Building a superpotential for a harmonic trap with a soft Coulomb centre, one function at a time

In the continuum in three dimensions, H = −½∇² + V(r) (ħ = 1, unit mass), with V(r) = r²/2 + 2/√(1 + r²). Bound the lowest level E with ℓ = 0 and with ℓ = 1 by factorizing H. Errors are relative to the kinetic energy.

Bounds are rounded outwards (lower ones down, upper ones up). Errors come from the printed numbers, unless stated otherwise.

For ℓ = 0 and any φ(r), let A = d/dr − 1/r + φ. On reduced radial functions H = ½A†A + L, where L = V + ½(φ′ + 2φ/r − φ²), so E ≥ inf L (Barta), as A†A ≥ 0. If the solution of Au = 0 has a finite norm and energy, it gives the upper bound ⟨L⟩. Maximizing inf L is a convex problem. Of 33 candidate terms, each step adds the one that does best and can be rounded and proved in interval arithmetic, with near ties going to the shorter formula. A few of the others, picked by rank, are compared with it, using unrounded and uncertified optima. The tables give each step's bounds, L at a few radii, and the time to round and prove the lower bound. Errors are measured from the middle of the node count's interval.

1. Alone, r leaves an error of 18%. Using r/√(25 + r²) instead would make it 1.3 times as large, and using r/(25 + r²) instead would make it 1.5 times as large. With φ = 0.8r, L = 1.2 + 0.18r² + 2/√(1 + r²) ≥ 2.713, tightest at r ≈ 1.5. Here u = r exp(−0.4r²).
2. Adding r/(1 + r²) removes 76% of the error. That gain would be 94% as large with r/√(1 + r²), under 1% with e^(−r) and under 1% with a constant. With φ = 0.9r − 0.369r/(1 + r²), L = 1.35 + 0.095r² + 2/√(1 + r²) − 0.5535/(1 + r²) + 0.3321r²/(1 + r²) + 0.3009195r²/(1 + r²)² ≥ 2.796, tightest at r ≈ 0 and 1.5. Here u = r (1 + r²)^(0.1845) exp(−0.45r²).
3. Adding r e^(−0.25r²) removes 84% of the error. That gain would be 97% as large with r/(4 + r²), 52% with a constant and 39% with √r. With φ = 0.953r − 0.263r/(1 + r²) − 0.1447r e^(−0.25r²), L = 1.4295 + 0.0458955r² + 2/√(1 + r²) − 0.3945/(1 + r²) + 0.250639r²/(1 + r²) + 0.2284155r²/(1 + r²)² − 0.21705e^(−0.25r²) + 0.1740741r²e^(−0.25r²) − 0.0380561r²e^(−0.25r²)/(1 + r²) − 0.010469045r²e^(−0.5r²) ≥ 2.8178, tightest at r ≈ 0, 1.2 and 2.8.
4. Adding r e^(−r²) removes 96% of the error. That gain would be 83% as large with r/√(0.25 + r²). With φ = 0.9418r − 0.1434r/(1 + r²) − 0.17474r e^(−0.25r²) − 0.0758r e^(−r²), φ′ = 0.9418 + 0.1434(1 + r)(r − 1)/(1 + r²)² + 0.08737(r² − 2)e^(−0.25r²) + 0.0758(2r² − 1)e^(−r²) and L ≥ 2.82177, tightest at r ≈ 0, 0.81, 1.5 and 2.4.

A validated node count gives 2.821932111 < E < 2.821932112, with a kinetic energy near 0.603.
step | lower | error | upper | error | L(0.2) | L(0.73) | L(1.2) | L(1.8) | L(3) | time
1 | 2.713 | 18% | 2.8262 | 0.71% | 3.168 | 2.911 | 2.740 | 2.754 | 3.452 | 9 ms
2 | 2.796 | 4.3% | 2.82228 | 0.058% | 2.807 | 2.839 | 2.809 | 2.807 | 3.108 | 30 ms
3 | 2.8178 | 0.69% | 2.8219338 | 0.00028% | 2.8214 | 2.8263 | 2.8179 | 2.8238 | 2.8193 | 80 ms
4 | 2.82177 | 0.027% | 2.82193244 | 0.000054% | 2.82201 | 2.82180 | 2.82190 | 2.82192 | 2.83190 | 0.1 s

Refitting without one term multiplies the final unrounded error by 890 (r), 13 (r/(1 + r²)), 120 (r e^(−0.25r²)) and 26 (r e^(−r²)).

For ℓ = 1, L = V + ½(φ′ + 4φ/r − φ²).

1. Alone, r leaves an error of 7.3%. Using r/√(25 + r²) instead would make it 1.6 times as large, and using r/(25 + r²) instead would make it 2.1 times as large. With φ = 0.86r, L = 2.15 + 0.1302r² + 2/√(1 + r²) ≥ 3.54, tightest at r ≈ 1.7. Here u = r² exp(−0.43r²).
2. Adding r e^(−0.25r²) removes 80% of the error. That gain would be 93% as large with r/(4 + r²). With φ = 0.951r − 0.19r e^(−0.25r²), L = 2.3775 + 0.0477995r² + 2/√(1 + r²) − 0.475e^(−0.25r²) + 0.22819r²e^(−0.25r²) − 0.01805r²e^(−0.5r²) ≥ 3.603, tightest at r ≈ 1.5. Here u = r² exp(−0.4755r² − 0.38e^(−0.25r²)).
3. Adding r e^(−r²) removes 95% of the error. That gain would be 90% as large with r/(1 + r²). With φ = 0.945r − 0.1733r e^(−0.25r²) − 0.104r e^(−r²), L = 2.3625 + 0.0534875r² + 2/√(1 + r²) − 0.43325e^(−0.25r²) + 0.2070935r²e^(−0.25r²) − 0.015016445r²e^(−0.5r²) − 0.26e^(−r²) + 0.20228r²e^(−r²) − 0.0180232r²e^(−1.25r²) − 0.005408r²e^(−2r²) ≥ 3.61764, tightest at r ≈ 1.1 and 1.9.

A validated node count gives 3.61841010 < E < 3.61841011, with a kinetic energy near 1.08.
step | lower | error | upper | error | L(0.5) | L(1.1) | L(1.6) | L(2.2) | L(3) | time
1 | 3.54 | 7.3% | 3.6211 | 0.25% | 3.971 | 3.653 | 3.543 | 3.608 | 3.954 | 8 ms
2 | 3.603 | 1.4% | 3.61858 | 0.016% | 3.782 | 3.622 | 3.605 | 3.616 | 3.605 | 30 ms
3 | 3.61764 | 0.071% | 3.6184121 | 0.00018% | 3.6358 | 3.61773 | 3.61781 | 3.61770 | 3.62582 | 80 ms

At step 3 the dual optimum (uncertified), the lowest-energy distribution that these terms can't rule out, puts probabilities 0.414, 0.408 and 0.178 at r ≈ 1.08, 1.85 and 2.38. Its ⟨r⟩ ≈ 1.63 and ⟨V⟩ ≈ 2.53 compare with the true 1.62 and 2.53.

These factorizations alone put the excitation energy between 0.79570 and 0.79665.